Envelope bounds from Coulomb and oscillator tangents

(a) A particle in three dimensions has H = −∇² + V with V = ln r + √(r² + 1) − 4/√(r² + 1) (ħ²/2m = 1). E(n, ℓ) is the level with n radial nodes and angular momentum ℓ. Enclose E(0, 0), E(1, 0) and E(1, 5).
(b) As in (a), with V = ln r + √(r² + 4) − 4/√(r² + 4).
(c) As in (a), with V = ln r + √(r² + 16) − 4/√(r² + 16).

Bounds are rounded outwards (lower ones down, upper ones up). Percentage gaps come from the rounded numbers as printed.

(a) Here V′ = 1/r + r/√(r² + 1) + 4r/(r² + 1)^(3/2), and
  (r²V′)′ = 1 + r²(2r² + 3)/(r² + 1)^(3/2) + 12r²/(r² + 1)^(5/2) ≥ 0
  (V′/r)′ = −2/r³ − r/(r² + 1)^(3/2) − 12r/(r² + 1)^(5/2) ≤ 0
So V is convex in −1/r and concave in r². It lies above each tangent A − Z/r, with levels A − Z²/(2n + 2ℓ + 2)², and below each tangent B + ω²r², with levels B + ω(4n + 2ℓ + 3).

E(0, 0). The best Coulomb contact solves r³V′ = 2, near r = 0.843. At r = 4/5, Z = r²V′ = 4/5 + 9024√41/42025 and A = V + rV′ = 1 − 163√41/8405 + ln(4/5), so E ≥ 1 − 163√41/8405 + ln(4/5) − (2/5 + 4512√41/42025)² > −0.53. For the oscillator r³V′ = 9/2 near 1.16. At r = 5/4, ω² = V′/(2r) = 8/25 + 210√41/1681 and B = V − rV′/2 = −1/2 − 4511√41/13448 + ln(5/4), so E ≤ −1/2 − 4511√41/13448 + ln(5/4) + 3√(8/25 + 210√41/1681) < 0.76.

E(1, 0). The best Coulomb contact solves r³V′ = 8, near r = 1.46. At r = 3/2, Z = r²V′ = 3/2 + 783√13/676 and A = V + rV′ = 1 + 111√13/169 + ln(3/2), so E ≥ 1 + 111√13/169 + ln(3/2) − (3/8 + 783√13/2704)² > 1.75. For the oscillator r³V′ = 49/2 near 2.34. At r = 5/2, ω² = V′/(2r) = 2/25 + 45√29/841 and B = V − rV′/2 = −1/2 − 371√29/3364 + ln(5/2), so E ≤ −1/2 − 371√29/3364 + ln(5/2) + 7√(2/25 + 45√29/841) < 4.07.

E(1, 5). The best Coulomb contact solves r³V′ = 98, near r = 4.09. At r = 4, Z = r²V′ = 4 + 1344√17/289 and A = V + rV′ = 1 + 557√17/289 + ln 4, so E ≥ 1 + 557√17/289 + ln 4 − (2/7 + 96√17/289)² > 7.59. For the oscillator r³V′ = 289/2 near 4.74. At r = 5, ω² = V′/(2r) = 1/50 + 15√26/676 and B = V − rV′/2 = −1/2 + 197√26/676 + ln 5, so E ≤ −1/2 + 197√26/676 + ln 5 + 17√(1/50 + 15√26/676) < 8.80.

The bounds, and their gap as a share of the state's kinetic energy, are
level | lower | upper | numerical (uncertified) | kinetic energy (uncertified) | gap
E(0, 0) | −0.53 | 0.76 | 0.301 | 1.55 | 83%
E(1, 0) | 1.75 | 4.07 | 3.318 | 2.09 | 111%
E(1, 5) | 7.59 | 8.80 | 8.362 | 3.16 | 38%

(b) Here V′ = 1/r + r/√(r² + 4) + 4r/(r² + 4)^(3/2), and
  (r²V′)′ = 1 + 2r²(r² + 6)/(r² + 4)^(3/2) + 48r²/(r² + 4)^(5/2) ≥ 0
  (V′/r)′ = −2/r³ − r/(r² + 4)^(3/2) − 12r/(r² + 4)^(5/2) ≤ 0
So V is convex in −1/r and concave in r².

E(0, 0). The best Coulomb contact solves r³V′ = 2, near r = 1.04. At r = 1, Z = r²V′ = 1 + 9√5/25 and A = V + rV′ = 1 + 14√5/25, so E ≥ 1 + 14√5/25 − (1/2 + 9√5/50)² > 1.43. For the oscillator r³V′ = 9/2 near 1.39. At r = 3/2, ω² = V′/(2r) = 619/1125 and B = V − rV′/2 = ln(3/2) − 169/500, so E ≤ ln(3/2) − 169/500 + 3√(619/1125) < 2.30.

E(1, 0). The best Coulomb contact solves r³V′ = 8, near r = 1.71. At r = 5/3, Z = r²V′ = 5/3 + 12125√61/33489 and A = V + rV′ = 1 + 3950√61/11163 + ln(5/3), so E ≥ 1 + 3950√61/11163 + ln(5/3) − (5/12 + 12125√61/133956)² > 3.01. For the oscillator r³V′ = 49/2 near 2.55. At r = 5/2, ω² = V′/(2r) = 2/25 + 57√41/1681 and B = V − rV′/2 = −1/2 + 625√41/6724 + ln(5/2), so E ≤ −1/2 + 625√41/6724 + ln(5/2) + 7√(2/25 + 57√41/1681) < 4.83.

E(1, 5). The best Coulomb contact solves r³V′ = 98, near r = 4.22. At r = 4, Z = r²V′ = 4 + 192√5/25 and A = V + rV′ = 1 + 88√5/25 + ln 4, so E ≥ 1 + 88√5/25 + ln 4 − (2/7 + 96√5/175)² > 7.97. For the oscillator r³V′ = 289/2 near 4.85. At r = 5, ω² = V′/(2r) = 1/50 + 33√29/1682 and B = V − rV′/2 = −1/2 + 625√29/1682 + ln 5, so E ≤ −1/2 + 625√29/1682 + ln 5 + 17√(1/50 + 33√29/1682) < 9.14.

The bounds, and their gap as a share of the state's kinetic energy, are
level | lower | upper | numerical (uncertified) | kinetic energy (uncertified) | gap
E(0, 0) | 1.43 | 2.30 | 2.029 | 1.11 | 78%
E(1, 0) | 3.01 | 4.83 | 4.369 | 1.76 | 103%
E(1, 5) | 7.97 | 9.14 | 8.786 | 2.98 | 39%

(c) Here V′ = 1/r + r/√(r² + 16) + 4r/(r² + 16)^(3/2), and
  (r²V′)′ = 1 + 2r²(r² + 24)/(r² + 16)^(3/2) + 192r²/(r² + 16)^(5/2) ≥ 0
  (V′/r)′ = −2/r³ − r/(r² + 16)^(3/2) − 12r/(r² + 16)^(5/2) ≤ 0
So V is convex in −1/r and concave in r².

E(0, 0). The best Coulomb contact solves r³V′ = 2, near r = 1.19. At r = 5/4, Z = r²V′ = 5/4 + 43125√281/1263376 and A = V + rV′ = 1 + 34801√281/157922 + ln(5/4), so E ≥ 1 + 34801√281/157922 + ln(5/4) − (5/8 + 43125√281/2526752)² > 4.08. For the oscillator r³V′ = 9/2 near 1.61. At r = 3/2, ω² = V′/(2r) = 2/9 + 89√73/5329 and B = V − rV′/2 = −1/2 + 7521√73/21316 + ln(3/2), so E ≤ −1/2 + 7521√73/21316 + ln(3/2) + 3√(2/9 + 89√73/5329) < 4.74.

E(1, 0). The best Coulomb contact solves r³V′ = 8, near r = 1.98. At r = 2, Z = r²V′ = 2 + 24√5/25 and A = V + rV′ = 1 + 52√5/25 + ln 2, so E ≥ 1 + 52√5/25 + ln 2 − (1/2 + 6√5/25)² > 5.26. For the oscillator r³V′ = 49/2 near 2.88. At r = 3, ω² = V′/(2r) = 193/1125 and B = V − rV′/2 = 332/125 + ln 3, so E ≤ 332/125 + ln 3 + 7√(193/1125) < 6.66.

E(1, 5). The best Coulomb contact solves r³V′ = 98, near r = 4.53. At r = 9/2, Z = r²V′ = 9/2 + 117369√145/84100 and A = V + rV′ = 1 + 15873√145/21025 + ln(9/2), so E ≥ 1 + 15873√145/21025 + ln(9/2) − (9/28 + 16767√145/168200)² > 9.27. For the oscillator r³V′ = 289/2 near 5.15. At r = 5, ω² = V′/(2r) = 1/50 + 45√41/3362 and B = V − rV′/2 = −1/2 + 1909√41/3362 + ln 5, so E ≤ −1/2 + 1909√41/3362 + ln 5 + 17√(1/50 + 45√41/3362) < 10.28.

The bounds, and their gap as a share of the state's kinetic energy, are
level | lower | upper | numerical (uncertified) | kinetic energy (uncertified) | gap
E(0, 0) | 4.08 | 4.74 | 4.519 | 0.855 | 77%
E(1, 0) | 5.26 | 6.66 | 6.330 | 1.43 | 98%
E(1, 5) | 9.27 | 10.28 | 10.039 | 2.64 | 38%